Three electrons on a ring with a well

Three electrons (ħ = m = 1) move in the continuum on a ring of circumference 6, with −3 ≤ x ≤ 3, in the potential v(x) = −0.2χ[−0.5, 0.5], where χ is 1 on its interval and 0 elsewhere. They have the softened Coulomb repulsion w(r) = 1/√(r² + 0.0625) along the chord r = (6/π)|sin(πΔx/6)|. E is the lowest doublet without flux. What does a flux Φ of half a quantum do?

Bounds, including those on w and one-electron levels, are rounded outwards (lower ones down, upper ones up). Gaps come from the printed numbers.

The lowest one-electron levels are:
Φ | orbital | free wavenumber | energy to first order in v | certified at least
0 | 1 | 0 | 0 − 0.033 | −0.039
0 | 2, 3 | ±(1/3)π | 0.548 − 0.033 ± 0.028 | 0.489, 0.542
0 | 4, 5 | ±(2/3)π | 2.193 − 0.033 ± 0.014 | 2.147, 2.173
½ | 1, 2 | ±(1/6)π | 0.137 − 0.033 ± 0.032 | 0.067, 0.135
½ | 3, 4 | ±(1/2)π | 1.234 − 0.033 ± 0.021 | 1.181, 1.221
Dropping w gives E ≥ −2 × 0.039 + 0.489 = 0.411, and w ≥ w(6/π) ≥ 0.519 for each of three pairs raises that to 1.968.

A preliminary trial state gives E ≤ 3.02. Bazley's inequality w ≥ P[P(w + c)⁻¹P]⁻¹P − c holds for any projection P and shift c > 0. If P keeps the orbital products with energy under the cutoff 3.02 + 3c, all others stay at or above 3.02, and a finite matrix gives the bound. Projected singly, the pairs in the orbitals (1,1,2), even or odd under exchange, would trade means for harmonic means:
pair | number | ⟨w⟩ | 1/⟨1/(w + 0.05)⟩ − 0.05
(1,1) even | 1 | 1.153 | 0.813
(1,2) odd | 1.5 | 1.135 − 0.489 ≈ 0.646 | 0.608
(1,2) even | 0.5 | 1.135 + 0.489 ≈ 1.624 | 1.153
First order is about 0.411 + 1.153 + 1.5 × 0.646 + 0.5 × 1.624 ≈ 3.345. The cutoff 3.17 keeps 20 doublets and gives 2.925. The best trial state's main configurations in the first eight orbitals have these uncertified weights.
orbitals | energy | in that matrix's lowest state | in the best trial state
(1,1,2) | −2 × 0.039 + 0.489 = 0.411 | 0.8982 | 0.8530
(2,3,3) | 0.489 + 2 × 0.542 = 1.573 | 0.0641 | 0.0849
(1,2,4) | −0.039 + 0.489 + 2.147 = 2.597 | 0.0171 | 0.0254
(1,3,5) | −0.039 + 0.542 + 2.173 = 2.676 | 0.0155 | 0.0230
(1,2,2) | −0.039 + 2 × 0.489 = 0.939 | 0.0028 | 0.0042
(2,4,4) | 0.489 + 2 × 2.147 = 4.783 | left out | 0.0021
(2,5,5) | 0.489 + 2 × 2.173 = 4.835 | left out | 0.0020
all others | – | 0.0023 | 0.0054

Rayleigh–Ritz gives upper bounds, and gaps are relative to w's effect, 2.60.
c | cutoff | states | lower | upper | gap | time
0.05 | 3.17 | 20 | 2.92 | 3.05 | 5.0% | 30 ms
1 | 6.02 | 56 | 2.977 | 3.019 | 1.6% | 30 ms
3 | 12.02 | 152 | 2.9993 | 3.0089 | 0.37% | 40 ms
7 | 24.02 | 404 | 3.0050 | 3.0068 | 0.069% | 0.10 s
15 | 48.02 | 1132 | 3.00620 | 3.00645 | 0.0096% | 0.78 s
At the fixed cutoff 24.02, c = 0.35 gives 3.0003, c = 3.5 gives 3.0040, c = 7 gives 3.0050 and c = 7.7 gives only the omitted states' 24.02 − 3 × 7.7 = 0.92. Altogether 3.00620 ≤ E ≤ 3.00645.

The same method encloses the other states.
state | bound without w | main orbitals and weight | lower | upper | minus E
lowest quartet at Φ = 0 | 0.992 | (1,2,3), 99% | 3.1084545 | 3.1084643 | [0.1020045, 0.1022643]
lowest doublet at Φ = ½ | 0.269 | (1,1,2), 84% | 2.87236 | 2.87261 | [−0.13409, −0.13359]
lowest quartet at Φ = ½ | 1.383 | (1,2,3), 99% | 3.4956799 | 3.4956895 | [0.4892299, 0.4894895]
The flux lowers the ground state by between 0.13359 and 0.13409. The ground state is a doublet at both fluxes.

Other repulsions give:
w | ground state at Φ = 0 | at Φ = ½ | shift
0.1/√(r² + 0.0625) | doublet [0.70156, 0.70161] | doublet [0.56203, 0.56208] | [−0.13958, −0.13948]
0.25/√(r² + 0.0625) | doublet [1.11993, 1.12014] | doublet [0.98277, 0.98297] | [−0.13737, −0.13696]
0.5/√(r² + 0.0625) | doublet [1.78191, 1.78245] | doublet [1.64696, 1.64750] | [−0.13549, −0.13441]
1.5/√(r² + 0.0625) | doublet [4.14381, 4.14451] | doublet [4.00966, 4.01036] | [−0.13485, −0.13345]